Free energy of the lattice gas on the bilayer triangular lattice with two types of bond

The infinite bilayer triangular lattice has sites A and B in each cell (x,y). With a bare letter meaning cell 0, the bonds of type 1 are the translates of A–A(1,0), A–A(0,1), A–A(1,−1), B–B(1,0), B–B(0,1) and B–B(1,−1); those of type 2 are the translates of A–B. Each site holds n = 0 or 1 particles. The Boltzmann weight has a factor (5/2)^(nᵢnⱼ) for each bond of type 1, (1/6)^(nᵢnⱼ) for each bond of type 2 and (1/5)^nᵢ for each site. Z sums these weights on a box of N sites with free boundaries. Bound p = lim (ln Z)/N, which is −βf per site.

Bounds are rounded outwards (lower ones down, upper ones up). Gaps and percentages come from the printed numbers, unless stated otherwise.

Give the states 0, 1 independent probabilities (1/38, 37/38) on A; (22/23, 1/23) on B. By Gibbs–Bogoliubov, p is at least any state's entropy plus its mean log weight, here 0.15027 + 1.42493 ln(5/2) + 0.02117 ln(1/6) + 0.50858 ln(1/5), so p ≥ 0.5994.

Order the sites by y, then x, then letter, and write the weight as a product of one factor W per site, which depends on that site and on a few earlier ones, its shield. Summing over the last site turns its W into a number R(shield), and so on backwards, so each site multiplies Z by between min R and max R. Moving a positive factor from some sites in one W to their translates in another leaves p unchanged, and can make R more even. Each site is numbered 0, and its shield 1, 2, … is the first k of its list, but always includes those before the semicolon, with which it interacts.
A: A(−1,0), A(1,−1), A(0,−1); B(−1,0), B(1,−1), A(2,−1), B(0,−1), B(2,−1), A(3,−1), A(−2,0), B(3,−1)
B: A, B(−1,0), B(1,−1), B(0,−1); B(2,−1), A(−1,0), A(2,−1), B(3,−1), B(−2,0), A(1,−1), A(3,−1)

With nothing moved, only the sites that interact with site 0 matter.
A: W = (5/2)^(n₀n₁ + n₀n₂ + n₀n₃) · (1/5)^n₀, so R(000) = 1 + 1/5 = 6/5, R(001) = R(010) = R(100) = 1 + 1/2 = 3/2, R(011) = R(101) = R(110) = 1 + 5/4 = 9/4, R(111) = 1 + 25/8 = 33/8.
B: W = (5/2)^(n₀n₂ + n₀n₃ + n₀n₄) · (1/6)^(n₀n₁) · (1/5)^n₀, so R(0000) = 6/5, R(0001) = R(0010) = R(0100) = 3/2, R(0011) = R(0101) = R(0110) = 9/4, R(0111) = 1 + 25/8 = 33/8, R(1000) = 1 + 1/30 = 31/30, R(1001) = R(1010) = R(1100) = 13/12, R(1011) = R(1101) = R(1110) = 29/24, R(1111) = 73/48.
Hence 6/5 × 31/30 ≤ e^(2p) ≤ 33/8 × 33/8, and 0.107 ≤ p ≤ 1.418.

At k = 3, move factors from 1 of A to 0 of A; 2 of A to 0 of A; 1 of B to 0 of A; 2 of B to 0 of B; 3 of B to 0 of B and 4 of B to 0 of B.
A: W = (5/2)^(n₀n₁ + n₀n₂ + n₀n₃) · (1/5)^n₀ · (4/3)^(2n₀ − n₁ − n₂) · (1/3)^n₀, so R(000) = 1 + 16/135 = 151/135, R(001) = 1 + 8/27 = 35/27, R(010) = R(100) = 3/4 + 2/9 = 35/36, R(011) = R(101) = 3/4 + 5/9 = 47/36, R(110) = 9/16 + 5/12 = 47/48, R(111) = 9/16 + 25/24 = 77/48.
B: W = (5/2)^(n₀n₂ + n₀n₃ + n₀n₄) · (1/6)^(n₀n₁) · (1/5)^n₀ · 3^n₁ · (5/3)^(3n₀ − n₂ − n₃ − n₄), so R(0000) = 1 + 0.926 = 1.926, R(0001) = R(0010) = R(0100) = 1.989, R(0011) = R(0101) = R(0110) = 2.443, R(0111) = 3.341, R(1000) = 3.000 + 0.463 = 3.463, R(1001) = R(1010) = R(1100) = 2.494, R(1011) = R(1101) = R(1110) = 2.122, R(1111) = 2.211.
Hence, rounding outwards, 35/36 × 1.925 ≤ e^(2p) ≤ 77/48 × 3.463, and 0.313 ≤ p ≤ 0.858.

Next, arbitrary moved factors are optimized for each side separately, the lower one by a local search. The upper bound is then the Markov entropy decomposition, which replaces the entropy per site by that of a site given its shield. Gaps are relative to Δ = p − 0.3517, the gain over uniformly random states, which is 0.255 at the midpoint of the best bounds.
k | shield states | p ≥ | p ≤ | gap/Δ | time
3 | 24 | 0.603 | 0.696 | 36% | 0.2 s
4 | 32 | 0.603 | 0.661 | 23% | 0.2 s
5 | 64 | 0.603 | 0.649 | 18% | 0.3 s
6 | 128 | 0.603 | 0.638 | 14% | 0.4 s
7 | 256 | 0.604 | 0.623 | 7.5% | 0.5 s
8 | 512 | 0.604 | 0.616 | 4.7% | 0.7 s
9 | 1,024 | 0.604 | 0.615 | 4.3% | 2 s
10 | 2,048 | 0.6042 | 0.6108 | 2.6% | 7 s
11 | 4,096 | 0.6042 | 0.6091 | 1.9% | 29 s

Adding B(0,−1) for A and A(2,−1) for B at k = 7 divides the gap by 1.8, while adding A(3,−1) for A and B(−2,0) for B at k = 9 removes 8.3% of it. The Bethe approximation, 0.6035, lies 0.27% of Δ below the best lower bound. At k = 8, the upper bound is 1.418 with nothing moved, 0.732 with one-site factors, 0.621 with pairs, 0.618 with triples and 0.616 with four-site factors, as with all factors. Leaving one site that doesn't interact with site 0 out of a k = 8 shield raises the unrounded upper bound by these shares of Δ: for A, B(−1,0) 5.0%, B(1,−1) 7.2%, A(2,−1) 2.5%, B(0,−1) 4.2%, B(2,−1) 2.2%; for B, B(2,−1) 2.1%, A(−1,0) 0.88%, A(2,−1) 0.57%, B(3,−1) 0.30%.

The local distribution that attains the k = 11 upper bound has, uncertified, ⟨nᵢnⱼ⟩ = 0.464 on type 1, ⟨nᵢnⱼ⟩ = 0.063 on type 2 and ⟨nᵢ⟩ = 0.517, against 0.475, 0.042 and 0.509 in the product state. With the weight (1/5)^(nᵢ) changed to w^(nᵢ), w = 1/6 gives p ≤ 0.5161 and w = 6/25 gives p ≤ 0.7048. As p is convex in ln w, with slope ⟨nᵢ⟩, chords to p ≥ 0.6042 prove 0.483 ≤ ⟨nᵢ⟩ ≤ 0.552, averaged over sites.